Power iteration with two-sided bounds for the Bose–Hubbard model on a square pyramid

The bonds ⟨ij⟩ are 1–2, 1–4, 1–5, 2–3, 2–5, 3–4, 3–5, 4–5. N bosons have H = −Σ t(bᵢ†bⱼ + bⱼ†bᵢ) + Σ U nᵢ(nᵢ − 1)/2. Enclose the lowest eigenvalue E₀ for
  (a) N = 3; t = 3 on 1–2, 1–4, 2–3, 3–4 and 1 elsewhere; U = 4 on site 5 and 6 elsewhere
  (b) N = 3; t = 1; U = 1
  (c) N = 3; t = 1; U = 3

Bounds are rounded outwards (lower ones down, upper ones up). Percentages come from the rounded numbers as printed.

(a) Use the symmetric wavefunction ψ of the N positions, labelled by the sites' occupations. A hop from a site with n bosons then carries a factor n. No off-diagonal element is positive, so by Perron–Frobenius some ground state is nonnegative and has every symmetry. Up to the site permutations (1 2 3 4) and (1 3), the amplitudes (with their weights) are ψ₁ on 30000 (4), ψ₂ on 21000 (24), ψ₃ on 20100 (12), ψ₄ on 20001 (12), ψ₅ on 11100 (24), ψ₆ on 11001 (24), ψ₇ on 10101 (12), ψ₈ on 10002 (12), ψ₉ on 00003 (1). The weight w counts the configurations that share an amplitude, times N!/Π nᵢ!. H is symmetric for the squared norm Σ wψ², and ⟨H⟩ = Σ wψ(Hψ)/Σ wψ². On the amplitudes, H acts as
  (Hψ)₁ = 18ψ₁ − 18ψ₂ − 3ψ₄
  (Hψ)₂ = −3ψ₁ − 3ψ₃ − ψ₄ − 6ψ₅ − 2ψ₆
  (Hψ)₃ = −6ψ₂ + 6ψ₃ − ψ₄ − 12ψ₅ − 2ψ₇
  (Hψ)₄ = −ψ₁ − 2ψ₂ − ψ₃ + 6ψ₄ − 12ψ₆ − 2ψ₈
  (Hψ)₅ = −6ψ₂ − 6ψ₃ − 6ψ₅ − 2ψ₆ − ψ₇
  (Hψ)₆ = −2ψ₂ − 6ψ₄ − 2ψ₅ − 6ψ₇ − 2ψ₈
  (Hψ)₇ = −2ψ₃ − 2ψ₅ − 12ψ₆ − 2ψ₈
  (Hψ)₈ = −2ψ₄ − 4ψ₆ − 2ψ₇ − 2ψ₈ − ψ₉
  (Hψ)₉ = −12ψ₈ + 12ψ₉

For any positive ψ, E₀ lies between the least and the greatest ratio Hψ/ψ (Collatz–Wielandt), taken entry by entry. A well-chosen constant minus H amplifies the ground state. Apply 12 − H repeatedly, removing common factors. Each row gives valid bounds, rounded outwards, with the first entry that sets each, and the best are kept:
ψ | Hψ | least ratio | greatest ratio
(1, 1, 1, 1, 1, 1, 1, 1, 1) | (−3, −15, −15, −12, −21, −18, −18, −11, 0) | −21.0000 (ψ₅) | 0.0000 (ψ₉)
(15, 27, 27, 24, 33, 30, 30, 23, 12) | (−288, −408, −480, −358, −612, −490, −526, −286, −132) | −19.2000 (ψ₁) | −11.0000 (ψ₉)
(234, 366, 402, 323, 504, 425, 443, 281, 138) | (−3345, −6105, −7041, −5092, −8925, −6898, −7474, −3932, −1716) | −17.7084 (ψ₅) | −12.4347 (ψ₉)
The last ψ has ⟨H⟩ = −342003312/20378112 ≤ −16.7828.

Hence −17.7084 ≤ E₀ ≤ −16.7828, a gap of 5.5% of the trial energy's depth below the best unsymmetrized configuration (at 0). Numerically (uncertified) E₀ ≈ −16.8802, so the lower bound has 89% of the slack.

(b) Now
  (Hψ)₁ = 3ψ₁ − 6ψ₂ − 3ψ₄
  (Hψ)₂ = −ψ₁ − ψ₂ − ψ₃ − ψ₄ − 2ψ₅ − 2ψ₆
  (Hψ)₃ = −2ψ₂ + ψ₃ − ψ₄ − 4ψ₅ − 2ψ₇
  (Hψ)₄ = −ψ₁ − 2ψ₂ − ψ₃ + ψ₄ − 4ψ₆ − 2ψ₈
  (Hψ)₅ = −2ψ₂ − 2ψ₃ − 2ψ₅ − 2ψ₆ − ψ₇
  (Hψ)₆ = −2ψ₂ − 2ψ₄ − 2ψ₅ − 2ψ₇ − 2ψ₈
  (Hψ)₇ = −2ψ₃ − 2ψ₅ − 4ψ₆ − 2ψ₈
  (Hψ)₈ = −2ψ₄ − 4ψ₆ − 2ψ₇ − ψ₈ − ψ₉
  (Hψ)₉ = −12ψ₈ + 3ψ₉

Apply −H repeatedly:
ψ | Hψ | least ratio | greatest ratio
(1, 1, 1, 1, 1, 1, 1, 1, 1) | (−6, −8, −8, −9, −9, −10, −10, −10, −9) | −10.0000 (ψ₆) | −6.0000 (ψ₁)
(6, 8, 8, 9, 9, 10, 10, 10, 9) | (−57, −69, −73, −81, −80, −92, −94, −97, −93) | −10.3334 (ψ₉) | −8.6250 (ψ₂)
(57, 69, 73, 81, 80, 92, 94, 97, 93) | (−486, −624, −654, −749, −722, −842, −868, −908, −885) | −9.5162 (ψ₉) | −8.5263 (ψ₁)
(486, 624, 654, 749, 722, 842, 868, 908, 885) | (−4533, −5641, −5967, −6823, −6552, −7742, −7936, −8395, −8241) | −9.3272 (ψ₁) | −9.0400 (ψ₂)
The last ψ has ⟨H⟩ = −652855881/71398245 ≤ −9.1438.

Hence −9.3272 ≤ E₀ ≤ −9.1438, a gap of 2.0% of the trial energy's depth below the best unsymmetrized configuration (at 0). Numerically E₀ ≈ −9.1447, so the lower bound has over 99% of the slack.

(c) Now
  (Hψ)₁ = 9ψ₁ − 6ψ₂ − 3ψ₄
  (Hψ)₂ = −ψ₁ + ψ₂ − ψ₃ − ψ₄ − 2ψ₅ − 2ψ₆
  (Hψ)₃ = −2ψ₂ + 3ψ₃ − ψ₄ − 4ψ₅ − 2ψ₇
  (Hψ)₄ = −ψ₁ − 2ψ₂ − ψ₃ + 3ψ₄ − 4ψ₆ − 2ψ₈
  (Hψ)₅ = −2ψ₂ − 2ψ₃ − 2ψ₅ − 2ψ₆ − ψ₇
  (Hψ)₆ = −2ψ₂ − 2ψ₄ − 2ψ₅ − 2ψ₇ − 2ψ₈
  (Hψ)₇ = −2ψ₃ − 2ψ₅ − 4ψ₆ − 2ψ₈
  (Hψ)₈ = −2ψ₄ − 4ψ₆ − 2ψ₇ + ψ₈ − ψ₉
  (Hψ)₉ = −12ψ₈ + 9ψ₉

Apply 7 − H repeatedly:
ψ | Hψ | least ratio | greatest ratio
(1, 1, 1, 1, 1, 1, 1, 1, 1) | (0, −6, −6, −7, −9, −10, −10, −8, −3) | −10.0000 (ψ₆) | 0.0000 (ψ₁)
(7, 13, 13, 14, 16, 17, 17, 15, 10) | (−57, −87, −99, −102, −135, −150, −156, −125, −90) | −9.1765 (ψ₇) | −6.6923 (ψ₂)
(106, 178, 190, 200, 247, 269, 275, 230, 160) | (−714, −1350, −1524, −1588, −2043, −2260, −2410, −1956, −1320) | −8.7637 (ψ₇) | −6.7358 (ψ₁)
The last ψ has ⟨H⟩ = −53620080/6487340 ≤ −8.2653.

Hence −8.7637 ≤ E₀ ≤ −8.2653, a gap of 6.0% of the trial energy's depth below the best unsymmetrized configuration (at 0). Numerically E₀ ≈ −8.2821, so the lower bound has 97% of the slack.